Casimir inequalities for a spin-½ Heisenberg strip with three sites, two squares and seven pentagons per cell

Each cell n ∈ ℤ has spins aₙ, bₙ and cₙ of length ½ (ħ = 1), and

H = Σₙ [aₙ·bₙ + aₙ·cₙ + aₙ·bₙ₊₁ + bₙ·cₙ₊₁ + cₙ·cₙ₊₁ + cₙ·aₙ₊₂].

Bound the ground-state energy per cell, e, in exact rationals by adding angular momenta.

Bounds and percentage ranges are rounded outwards (lower ends down, upper ends up). The gap and percentages come from the printed bounds.

Averaged over n, let x = ⟨aₙ·bₙ⟩, y = ⟨aₙ·cₙ⟩, z = ⟨aₙ·bₙ₊₁⟩, u = ⟨bₙ·cₙ₊₁⟩, v = ⟨cₙ·cₙ₊₁⟩ and w = ⟨cₙ·aₙ₊₂⟩, so that e = x + y + z + u + v + w. A block here is two groups of spins, with one coupling inside each and one between them. The pairs in a group of total length A add up to [A(A + 1) − Σs(s + 1)]/2, and groups of lengths A ≥ B have a scalar product in [−B(A + 1), AB]. A block's lowest level is a linear inequality on the means, and a linear program combines these.

Single bonds give x ≥ −3/4, y ≥ −3/4, z ≥ −3/4, u ≥ −3/4, v ≥ −3/4 and w ≥ −3/4, so e ≥ −3/4 − 3/4 − 3/4 − 3/4 − 3/4 − 3/4 = −9/2 = −4.5.

Blocks of three spins:
- a₁·(b₁ + b₂) ≥ −½×(1 + 1), so x + z ≥ −1 (the last optimum had −3/2).
- b₁·(a₁ + c₂) ≥ −½×(1 + 1), so x + u ≥ −1 (was −3/2).
- c₁·(a₁ + a₃) ≥ −½×(1 + 1), so y + w ≥ −1 (was −3/2).
- b₂·(a₁ + c₃) ≥ −½×(1 + 1), so z + u ≥ −1 (was −3/2).
- c₂·(c₁ + c₃) ≥ −½×(1 + 1), so v ≥ −1/2 (was −3/4).
Then e = (1/2)(x + z) + (1/2)(x + u) + (y + w) + (1/2)(z + u) + v ≥ −1/2 − 1/2 − 1 − 1/2 − 1/2 = −3. An optimal point is x = −1/2, y = −1/2, z = −1/2, u = −1/2, v = −1/2, w = −1/2.

Blocks of four spins:
- a₃·(c₁ + b₃ + c₃) ≥ −½×(3/2 + 1), so x + y + w ≥ −5/4 (was −3/2).
- b₂·(a₁ + a₂ + c₃) ≥ −½×(3/2 + 1), so x + z + u ≥ −5/4 (was −3/2).
- a₃·(c₁ + c₃ + b₄) ≥ −½×(3/2 + 1), so y + z + w ≥ −5/4 (was −3/2).
- c₂·(b₁ + c₁ + a₂) ≥ −½×(3/2 + 1), so y + u + v ≥ −5/4 (was −3/2).
- c₂·(c₁ + c₃ + a₄) ≥ −½×(3/2 + 1), so 2v + w ≥ −5/4 (was −3/2).
Then e = (1/3)(x + y + w) + (2/3)(x + z + u) + (1/3)(y + z + w) + (1/3)(y + u + v) + (1/3)(2v + w) ≥ −5/12 − 5/6 − 5/12 − 5/12 − 5/12 = −5/2 = −2.5. An optimal point is x = −5/12, y = −5/12, z = −5/12, u = −5/12, v = −5/12, w = −5/12.

Blocks of five spins:
- a₃·(c₁ + b₃ + c₃ + b₄) ≥ −½×(2 + 1), so x + y + z + w ≥ −3/2 (was −5/3).
- c₂·(b₁ + c₁ + a₂ + c₃) ≥ −½×(2 + 1), so y + u + 2v ≥ −3/2 (was −5/3).
- c₂·(b₁ + c₁ + a₂ + a₄) ≥ −½×(2 + 1), so y + u + v + w ≥ −3/2 (was −5/3).
- c₂·(b₁ + c₁ + c₃ + a₄) ≥ −½×(2 + 1), so u + 2v + w ≥ −3/2 (was −5/3).
Then e = (3/5)(x + y + z + w) + (2/5)(x + z + u) + (1/5)(y + u + 2v) + (1/5)(y + u + v + w) + (1/5)(u + 2v + w) ≥ −9/10 − 1/2 − 3/10 − 3/10 − 3/10 = −23/10 = −2.3. An optimal point is x = −11/20, y = −7/20, z = −1/4, u = −9/20, v = −7/20, w = −7/20.

Blocks of six spins:
- c₂·(b₁ + c₁ + a₂ + c₃ + a₄) ≥ −½×(5/2 + 1), so y + u + 2v + w ≥ −7/4 (was −37/20).
Then e = (1/2)(x + y + z + w) + (1/2)(x + z + u) + (1/2)(y + u + 2v + w) ≥ −3/4 − 5/8 − 7/8 = −9/4 = −2.25. An optimal point is x = −1/2, y = −1/4, z = −1/4, u = −1/2, v = −1/4, w = −1/2.

All two-group blocks of up to six among nine consecutive spins (ordered a₁, b₁, c₁, a₂, …), with 24 unknowns, give e ≥ −1.9298 from 24 inequalities, a separate certificate that is not printed.

From above, take products of blocks in which two groups at full length are coupled to their least total spin. The projection theorem gives the moments, and a bond between blocks has their product. Periods of 1, 2 and 3 cells were searched.
- Single spins, repeated every two cells: point a₁, b₂, c₂ up and b₁, c₁, a₂ down. Then x = −1/4, y = −1/4, z = 1/4, u = −1/4, v = −1/4 and w = −1/4, so e ≤ −1.
- Pairs, repeated every two cells: couple a₂ with b₂ to a singlet, so that ⟨a₂·b₂⟩ = −3/4; point a₁, c₂ up and b₁, c₁ down. Then x = (−1/4 − 3/4)/2 = −1/2, y = (−1/4 + 0)/2 = −1/8, z = 0, u = (−1/4 + 0)/2 = −1/8, v = −1/4 and w = (−1/4 + 0)/2 = −1/8, so e ≤ −9/8 = −1.125.
- Up to four spins, repeated every two cells: couple a₁ with b₁ to a singlet, so that ⟨a₁·b₁⟩ = −3/4; couple a₂ + c₃ (spin 1) with b₂ + c₂ (spin 1) to a singlet, so that, for example, ⟨a₂·b₂⟩ = −1/2. Then x = (−3/4 − 1/2)/2 = −5/8, y = (0 − 1/2)/2 = −1/4, z = 0, u = (0 − 1/2)/2 = −1/4, v = (0 − 1/2)/2 = −1/4 and w = 0, so e ≤ −11/8 = −1.375.

Numerically, locally translation-invariant density matrices on 11 spins certify e ≥ −1.747 (0.9 s for the best cluster tried), and a matrix-product state of bond dimension 32 certifies e ≤ −1.666 (1 s). The gap between the rational bounds −1.9298 (from all two-group blocks) and −11/8 is 0.555, about 33% of |e| ≈ 1.666. By the numerical bounds, the rational lower bound's own error is 32 to 48% of that gap.

The matrix-product state has x = −0.559, y = −0.263, z = −0.022, u = −0.286, v = −0.307 and w = −0.230 (uncertified). Its excess over −9/4 is the sum of each inequality's slack times its multiplier:

inequality | slack | multiplier | product
x + y + z + w ≥ −3/2 | 0.426 | 1/2 | 0.213
x + z + u ≥ −5/4 | 0.383 | 1/2 | 0.192
y + u + 2v + w ≥ −7/4 | 0.357 | 1/2 | 0.179

These products, from the rounded means, add up to 0.584.

With coupling J on the w bonds, e = x + y + z + u + v + Jw. Keep to coupled pairs. Other blocks then matter too:
- a₁·(b₁ + c₁ + b₂) ≥ −½×(3/2 + 1), so x + y + z ≥ −5/4.
- c₂·(b₁ + a₄) ≥ −½×(1 + 1), so u + w ≥ −1.
- a₃·(c₁ + b₃) ≥ −½×(1 + 1), so x + w ≥ −1.

J | optimal x, y, z, u, v, w | e ≥
0 to 1 | −3/4, −1/4, −1/4, −1/4, −1/2, −1/4 | −2 − (1/4)J
1 to 2 | −1/2, −1/4, −1/4, −1/2, −1/4, −1/2 | −7/4 − (1/2)J
2 to 4 | −1/4, −1/4, −1/4, −1/4, −1/4, −3/4 | −5/4 − (3/4)J